A Schur complement for the quantum dimer model on a graph of ten sites and 16 bonds

The bonds ⟨ij⟩ are 1–2, 2–3, 2–4, 3–4, 3–5, 3–6, 4–5, 4–7, 5–6, 5–7, 5–8, 6–8, 6–9, 6–10, 8–10, 9–10. The states are the coverings of all sites by disjoint bonds. Each way of re-pairing two dimers has amplitude −t, and adds v to the energy of the covering that allows it. Enclose the lowest eigenvalue E₀ for
  (a) t = 1; v = −4
  (b) t = 3; v = 5
  (c) t = 3; v = −4

Bounds, including intermediate ones, are rounded outwards (lower ones down, upper ones up). Percentages come from the rounded numbers as printed.

(a) No off-diagonal element is positive, so by Perron–Frobenius some ground state is nonnegative and has every symmetry. The amplitudes are ψ₁ on [1–2 3–4 5–7 6–8 9–10], ψ₂ on [1–2 3–4 5–7 6–9 8–10], ψ₃ on [1–2 3–5 4–7 6–8 9–10], ψ₄ on [1–2 3–5 4–7 6–9 8–10], ψ₅ on [1–2 3–6 4–7 5–8 9–10]. On the amplitudes, H acts as
  (Hψ)₁ = −8ψ₁ − ψ₂ − ψ₃
  (Hψ)₂ = −ψ₁ − 8ψ₂ − ψ₄
  (Hψ)₃ = −ψ₁ − 12ψ₃ − ψ₄ − ψ₅
  (Hψ)₄ = −ψ₂ − ψ₃ − 8ψ₄
  (Hψ)₅ = −ψ₃ − 4ψ₅

Single out ψ₃, which has the lowest diagonal entry. Call its index a, and write Hₐₖ for the coefficient of ψₖ in (Hψ)ₐ. The block Q of the other amplitudes has no positive off-diagonal element. So for any positive vector u, it exceeds the diagonal matrix of the ratios dₖ = (Qu)ₖ/uₖ by a sum of squares. Eliminating those amplitudes then proves H ≥ E, if E is below every dₖ and Σₖ HₐₖHₖₐ/(dₖ − E) ≤ Hₐₐ − E. With u = (1, …, 1) the ratios are −9, −10, −9, −4, and E = −12.67 passes:
  1/(−9 + 12.67) + 1/(−9 + 12.67) + 1/(−4 + 12.67) ≤ 0.6603 ≤ −12 + 12.67 = 0.67.

With u = (2, 1, 2, 1) the ratios are −17/2, −12, −17/2, −4, and E = −12.61 passes:
  1/(−17/2 + 12.61) + 1/(−17/2 + 12.61) + 1/(−4 + 12.61) ≤ 0.6028 ≤ −12 + 12.61 = 0.61.

For an upper bound, ψ = (4, 2, 17, 4, 2) has Hψ = (−51, −24, −214, −51, −25) and ⟨H⟩ = (−204 − 48 − 3638 − 204 − 50)/(16 + 4 + 289 + 16 + 4) = −592/47 ≤ −12.5957. Second-order perturbation theory, Hₐₐ − Σₖ HₐₖHₖₐ/(Hₖₖ − Hₐₐ), gives −12 − 1/4 − 1/4 − 1/8 = −12.625, provably too low.

Hence −12.61 ≤ E₀ ≤ −12.5957, a gap of 2.4% of the trial energy's depth below the best unsymmetrized configuration (at −12). Numerically (uncertified) E₀ ≈ −12.5969, so the lower bound has 92% of the slack.

(b) Now
  (Hψ)₁ = 10ψ₁ − 3ψ₂ − 3ψ₃
  (Hψ)₂ = −3ψ₁ + 10ψ₂ − 3ψ₄
  (Hψ)₃ = −3ψ₁ + 15ψ₃ − 3ψ₄ − 3ψ₅
  (Hψ)₄ = −3ψ₂ − 3ψ₃ + 10ψ₄
  (Hψ)₅ = −3ψ₃ + 5ψ₅

Single out ψ₅. With u = (1, …, 1) the ratios are 4, 4, 9, 4, and E = 3.39 passes:
  9/(9 − 3.39) ≤ 1.6043 ≤ 5 − 3.39 = 1.61.

With u = (16, 15, 19, 16) the ratios are 29/8, 18/5, 189/19, 29/8, and E = 3.58 passes:
  9/(189/19 − 3.58) ≤ 1.4135 ≤ 5 − 3.58 = 1.42.

For an upper bound, ψ = (9, 8, 11, 9, 23) has Hψ = (33, 26, 42, 33, 82) and ⟨H⟩ = (297 + 208 + 462 + 297 + 1886)/(81 + 64 + 121 + 81 + 529) = 525/146 ≤ 3.5959. Second-order perturbation theory gives 5 − 9/10 = 4.1, provably too high.

Hence 3.58 ≤ E₀ ≤ 3.5959, a gap of 1.1% of the trial energy's depth below the best unsymmetrized configuration (at 5). Numerically E₀ ≈ 3.5939, so the lower bound has 87% of the slack.

(c) Now
  (Hψ)₁ = −8ψ₁ − 3ψ₂ − 3ψ₃
  (Hψ)₂ = −3ψ₁ − 8ψ₂ − 3ψ₄
  (Hψ)₃ = −3ψ₁ − 12ψ₃ − 3ψ₄ − 3ψ₅
  (Hψ)₄ = −3ψ₂ − 3ψ₃ − 8ψ₄
  (Hψ)₅ = −3ψ₃ − 4ψ₅

Single out ψ₃. With u = (1, …, 1) the ratios are −11, −14, −11, −4, and E = −16.2 passes:
  9/(−11 + 16.2) + 9/(−11 + 16.2) + 9/(−4 + 16.2) ≤ 4.1993 ≤ −12 + 16.2 = 4.2.

With u = (6, 5, 6, 3) the ratios are −21/2, −76/5, −21/2, −4, and E = −16.02 passes:
  9/(−21/2 + 16.02) + 9/(−21/2 + 16.02) + 9/(−4 + 16.02) ≤ 4.0097 ≤ −12 + 16.02 = 4.02.

For an upper bound, ψ = (8, 6, 15, 8, 4) has Hψ = (−127, −96, −240, −127, −61) and ⟨H⟩ = (−1016 − 576 − 3600 − 1016 − 244)/(64 + 36 + 225 + 64 + 16) = −6452/405 ≤ −15.9308. Second-order perturbation theory gives −12 − 9/4 − 9/4 − 9/8 = −17.625, provably too low.

Hence −16.02 ≤ E₀ ≤ −15.9308, a gap of 2.3% of the trial energy's depth below the best unsymmetrized configuration (at −12). Numerically E₀ ≈ −15.9325, so the lower bound has 98% of the slack.